Landau levels with both Rashba and Dresselhaus coupling

An electron in the continuum plane has H = ½π² + 0.2(σ_xπ_y − σ_yπ_x) + ½(σ_xπ_x − σ_yπ_y), with π = p + 0.25(−y, x) for a field B = 0.5, Pauli matrices σ and ħ = m = e = 1. With n the Landau index, the parity (−1)ⁿσ_z is conserved. Enclose E, the lowest Landau level of parity +1.

Bounds, including intermediate ones, are rounded outwards (lower ones down, upper ones up). Relative gaps and percentages come from the printed numbers.

The state (n, σ_z) has energy ½(n + ½). The Rashba term joins (n, ↑) to (n + 1, ↓), with the squared element 2·0.5·0.2²(n + 1) = 0.04(n + 1). The Dresselhaus term joins (n, ↓) to (n + 1, ↑), with 0.25(n + 1). The sector is a chain with energies aᵢ and bonds bᵢ from i to i + 1:
i | n, spin | aᵢ | bᵢ²
0 | 0, ↑ | 0.25 | 0.04
1 | 1, ↓ | 0.75 | 0.5
2 | 2, ↑ | 1.25 | 0.12
3 | 3, ↓ | 1.75 | 1
4 | 4, ↑ | 2.25 | 0.2
5 | 5, ↓ | 2.75 | 1.5
6 | 6, ↑ | 3.25 | 0.28
7 | 7, ↓ | 3.75 | 2
8 | 8, ↑ | 4.25 | 0.36
9 | 9, ↓ | 4.75 | 2.5

Completing the square on the lowering operator leaves 0.25 − 0.08 = 0.17 for ↑ and 0.25 − 0.5 = −0.25 for ↓, so H ≥ −0.25.

Cutting the chain gives upper bounds. For lower bounds, Cauchy–Schwarz trades each bond b of the tail for shifts −w and −b²/w of its two sites. If the tail then stays above ε, there are at most as many levels below ε as negative pivots dᵢ = aᵢ − ε − bᵢ²/dᵢ₊₁.

Keep 4 sites, with w alternating between 0.5 and 0.092 from b₃ on. Site 4 becomes 2.25 − 0.092 − 1/0.5 ≥ 0.1580, and site 5 becomes 2.75 − 0.5 − 0.2/0.092 ≥ 0.0760. Every two sites these rise by 0 and 0.13. At ε = 0.0677:
  d₃ = 1.6823 − 0.5 ≈ 1.182
  d₂ = 1.1823 − 0.12/1.182 ≈ 1.0808
  d₁ = 0.6823 − 0.5/1.0808 ≈ 0.21968
  d₀ = 0.1823 − 0.04/0.21968 ≈ 0.00022
With no negative pivots, E ≥ 0.0677. The plain cut at ε = 0.0726 has
  d₃ = 1.6774
  d₂ = 1.1774 − 0.12/1.6774 ≈ 1.10586
  d₁ = 0.6774 − 0.5/1.10586 ≈ 0.22526
  d₀ = 0.1774 − 0.04/0.22526 ≈ −0.00017
With one negative pivot, E ≤ 0.0726.

Keep 8 sites, with w alternating between 0.5 and 0.087 from b₇ on. Site 8 becomes 4.25 − 0.087 − 2/0.5 ≥ 0.16300000, and site 9 becomes 4.75 − 0.5 − 0.36/0.087 ≥ 0.11206896. Every two sites these rise by 0 and 0.080. At ε = 0.06809172:
  d₇ = 3.68190828 − 0.5 ≈ 3.182
  d₆ = 3.18190828 − 0.28/3.182 ≈ 3.09391
  d₅ = 2.68190828 − 1.5/3.09391 ≈ 2.197085
  d₄ = 2.18190828 − 0.2/2.197085 ≈ 2.09087857
  d₃ = 1.68190828 − 1/2.09087857 ≈ 1.20364043
  d₂ = 1.18190828 − 0.12/1.20364043 ≈ 1.082210732
  d₁ = 0.68190828 − 0.5/1.082210732 ≈ 0.219891054
  d₀ = 0.18190828 − 0.04/0.219891054 ≈ 0.000000016
With no negative pivots, E ≥ 0.06809172. The plain cut at ε = 0.06809197 has
  d₇ = 3.68190803
  d₆ = 3.18190803 − 0.28/3.681908 ≈ 3.1058605
  d₅ = 2.68190803 − 1.5/3.1058605 ≈ 2.1989501
  d₄ = 2.18190803 − 0.2/2.1989501 ≈ 2.09095553
  d₃ = 1.68190803 − 1/2.09095553 ≈ 1.20365778
  d₂ = 1.18190803 − 0.12/1.20365778 ≈ 1.082211919
  d₁ = 0.68190803 − 0.5/1.082211919 ≈ 0.219891311
  d₀ = 0.18190803 − 0.04/0.219891311 ≈ −0.000000022
With one negative pivot, E ≤ 0.06809197.

In exact arithmetic, with gaps relative to the cyclotron energy 0.5:
sites | first w | lower | upper | relative gap | seconds
1 | 0.2 | 0.04 | 0.26 | 0.44 | 0.03
2 | 0.5 | 0.04 | 0.18 | 0.28 | 0.05
3 | 0.11 | 0.066 | 0.083 | 0.034 | 0.04
4 | 0.5 | 0.0677 | 0.0726 | 0.0098 | 0.04
5 | 0.092 | 0.06808 | 0.06836 | 5.6e-4 | 0.03
6 | 0.5 | 0.068089 | 0.068141 | 1.0e-4 | 0.03
8 | 0.5 | 0.06809172 | 0.06809197 | 5.0e-7 | 0.04
10 | 0.5 | 0.06809173339 | 0.06809173399 | 1.2e-9 | 0.03

The eigenstate's weights on sites 0 to 7 are about 0.4511, 0.3732, 0.1593, 0.0132, 0.0030, 1.3e-4, 2.0e-5 and 5.4e-7 (uncertified). They give ⟨σ_z⟩ ≈ 0.227. Second-order perturbation theory from site 0 gives 0.25 − 0.04/0.5 ≈ 0.170, which is above the best upper bound by 20% of 0.5.

The first three levels of each parity:
parity | level | lower | upper
+1 | 1 | 0.06809 | 0.06810
+1 | 2 | 0.37646 | 0.37647
+1 | 3 | 0.89159 | 0.89160
−1 | 1 | −0.08486 | −0.08485
−1 | 2 | 0.50613 | 0.50614
−1 | 3 | 1.07637 | 1.07638
The ground level has parity −1, and the first gap lies between 0.15294 and 0.15296.